30 free fermions in a polyomino of 15 squares

· A · · · ·
· B C D E ·
F G H I J K
L M N · · O

A to O are unit squares. Spinless fermions fill the lowest 30 levels λₙ of the continuum −∇² in their union, which has hard walls. Bound each level and the total energy. How evenly do they spread?

Bounds are rounded outwards (lower ones down, upper ones up). Gaps and percentages come from the printed bounds.

With area 15, the Li–Yau bound on the sum is 2π×30²/15 ≥ 376.9. Cutting the region into rectangles, and freeing each side that isn't entirely wall, lowers every level. A rectangle's levels are π² times the sum of (half-waves/length)² along x and y:

piece | size | hard on | levels/π²
A | 1×1 | left, right, top | 1 + (1/2)² = 5/4; too high: 1 + (3/2)² = 13/4
BCGHMN | 2×3 | bottom | 0 + (1/6)² = 1/36; 0 + (1/2)² = 1/4; (1/2)² + (1/6)² = 5/18; (1/2)² + (1/2)² = 1/2; 0 + (5/6)² = 25/36; (1/2)² + (5/6)² = 17/18; 1 + (1/6)² = 37/36; 1 + (1/2)² = 5/4; 0 + (7/6)² = 49/36; (1/2)² + (7/6)² = 29/18; 1 + (5/6)² = 61/36; 0 + (3/2)² = 9/4; (3/2)² + (1/6)² = 41/18; 1 + (7/6)² = 85/36; (1/2)² + (3/2)² = 5/2; (3/2)² + (1/2)² = 5/2; too high: (3/2)² + (5/6)² = 53/18
DEIJ | 2×2 | bottom, top | 0 + (1/2)² = 1/4; (1/2)² + (1/2)² = 1/2; 0 + 1 = 1; (1/2)² + 1 = 5/4; 1 + (1/2)² = 5/4; 1 + 1 = 2; 0 + (3/2)² = 9/4; (1/2)² + (3/2)² = 5/2; (3/2)² + (1/2)² = 5/2; too high: 1 + (3/2)² = 13/4
FL | 1×2 | left, bottom, top | (1/2)² + (1/2)² = 1/2; (1/2)² + 1 = 5/4; (1/2)² + (3/2)² = 5/2; (3/2)² + (1/2)² = 5/2; too high: (3/2)² + 1 = 13/4
KO | 1×2 | right, bottom, top | (1/2)² + (1/2)² = 1/2; (1/2)² + 1 = 5/4; (1/2)² + (3/2)² = 5/2; (3/2)² + (1/2)² = 5/2; too high: (3/2)² + 1 = 13/4

Hard partitions raise every level:

piece | size | levels/π²
A | 1×1 | 1 + 1 = 2; too high: 1 + 2² = 5
BCGHMN | 2×3 | (1/2)² + (1/3)² = 13/36; (1/2)² + (2/3)² = 25/36; 1 + (1/3)² = 10/9; (1/2)² + 1 = 5/4; 1 + (2/3)² = 13/9; 1 + 1 = 2; (1/2)² + (4/3)² = 73/36; (3/2)² + (1/3)² = 85/36; (3/2)² + (2/3)² = 97/36; 1 + (4/3)² = 25/9; (1/2)² + (5/3)² = 109/36; (3/2)² + 1 = 13/4; 1 + (5/3)² = 34/9; (3/2)² + (4/3)² = 145/36; 2² + (1/3)² = 37/9; too high: (1/2)² + 2² = 17/4
DEIJ | 2×2 | (1/2)² + (1/2)² = 1/2; (1/2)² + 1 = 5/4; 1 + (1/2)² = 5/4; 1 + 1 = 2; (1/2)² + (3/2)² = 5/2; (3/2)² + (1/2)² = 5/2; 1 + (3/2)² = 13/4; (3/2)² + 1 = 13/4; too high: (1/2)² + 2² = 17/4
FL, KO | 1×2 | 1 + (1/2)² = 5/4; 1 + 1 = 2; 1 + (3/2)² = 13/4; too high: 2² + (1/2)² = 17/4

Crouzeix–Raviart levels μₙ on triangles of diameter at most h give 1/λₙ ≤ 1/μₙ + (0.1893h)² (Liu). This proves λ₃₆ ≥ 39.2, which lets the Lehmann–Goerisch method turn 35 piecewise polynomial Ritz functions into lower bounds. Level by level, there are four lower bounds and two upper ones:

n | ≥ cut | ≥ enclosing 6×4 box | ≥ Liu | ≥ Lehmann | ≤ Ritz | ≤ partitioned
1 | 0.27 | 0.89 | 2.19 | 2.20300 | 2.20301 | 3.57
2 | 2.46 | 1.71 | 3.63 | 3.64372 | 3.64373 | 4.94
3 | 2.46 | 2.74 | 5.13 | 5.15711 | 5.15712 | 6.86
4 | 2.74 | 3.08 | 6.65 | 6.70260 | 6.70263 | 10.97
5 | 4.93 | 3.56 | 7.40 | 7.44479 | 7.44481 | 12.34
6 | 4.93 | 4.93 | 9.40 | 9.49007 | 9.49011 | 12.34
7 | 4.93 | 5.00 | 10.03 | 10.10437 | 10.10440 | 12.34
8 | 4.93 | 5.82 | 10.92 | 10.99527 | 10.99530 | 12.34
9 | 6.85 | 6.64 | 11.42 | 11.49651 | 11.49654 | 12.34
10 | 9.32 | 6.85 | 12.33 | 12.40822 | 12.40824 | 14.26
11 | 9.86 | 7.47 | 13.52 | 13.60142 | 13.60143 | 19.74
12 | 10.14 | 8.01 | 14.50 | 14.59820 | 14.59822 | 19.74
13 | 12.33 | 9.32 | 15.82 | 15.92322 | 15.92324 | 19.74
14 | 12.33 | 9.93 | 16.25 | 16.38695 | 16.38699 | 19.74
15 | 12.33 | 10.14 | 18.23 | 18.36755 | 18.36757 | 19.74
16 | 12.33 | 10.48 | 18.99 | 19.17904 | 19.17908 | 20.02
17 | 12.33 | 10.96 | 19.60 | 19.73920 | 19.73921 | 23.31
18 | 12.33 | 12.33 | 19.96 | 20.15245 | 20.15249 | 24.68
19 | 13.43 | 12.33 | 22.39 | 22.63221 | 22.63230 | 24.68
20 | 15.90 | 12.40 | 22.71 | 22.95330 | 22.95336 | 26.60
21 | 16.72 | 14.05 | 24.10 | 24.35488 | 24.35503 | 27.42
22 | 19.73 | 14.25 | 24.37 | 24.63687 | 24.63700 | 29.89
23 | 22.20 | 15.42 | 25.75 | 26.06420 | 26.06438 | 32.08
24 | 22.20 | 15.69 | 26.94 | 27.29626 | 27.29648 | 32.08
25 | 22.48 | 15.90 | 27.93 | 28.27759 | 28.27795 | 32.08
26 | 23.30 | 16.51 | 28.03 | 28.36137 | 28.36168 | 32.08
27 | 24.67 | 16.72 | 29.65 | 30.05069 | 30.05138 | 32.08
28 | 24.67 | 17.88 | 30.48 | 30.87625 | 30.87695 | 37.29
29 | 24.67 | 18.16 | 30.92 | 31.37233 | 31.37313 | 39.76
30 | 24.67 | 18.98 | 32.39 | 32.83458 | 32.83590 | 40.58

Below, bracketing sums the cut and partitioned columns, and the finer Liu row and the last row sum theirs. The other rows are separate runs. Rows with a polynomial degree use Lehmann–Goerisch and Ritz, on meshes that are plain or graded towards the re-entrant corners. Liu's totals are compared with the last upper bound.

method | size | total ≥ | total ≤ | gap/upper | time
bracketing | 5 and 5 pieces | 392 | 656 | 40% | –
Liu, h = 0.35 | 676 edges | 474.7 | – | 13% | 90 ms
Liu, h = 0.088 | 11344 edges | 541.6 | – | 1.0% | 2.7 s
degree 2 | 197 functions | no bound, as Ritz value 35 is 42.31 | 575.2 | – | 20 ms
degree 3 | 475 functions | 531 | 550 | 3.5% | 80 ms
degree 3, graded | 985 functions | 538.5 | 548.4 | 1.8% | 0.2 s
degree 5, graded | 4291 functions | 547.3042 | 547.3097 | 0.0010% | 0.7 s

A uniform gas would have 2.00 particles per unit area. The trial determinant has these densities, uncertified:

   · 1.33    ·    ·    ·    ·
   · 2.11 2.16 2.15 1.78    ·
1.81 2.57 2.62 2.17 2.14 1.88
1.83 2.17 1.86    ·    · 1.42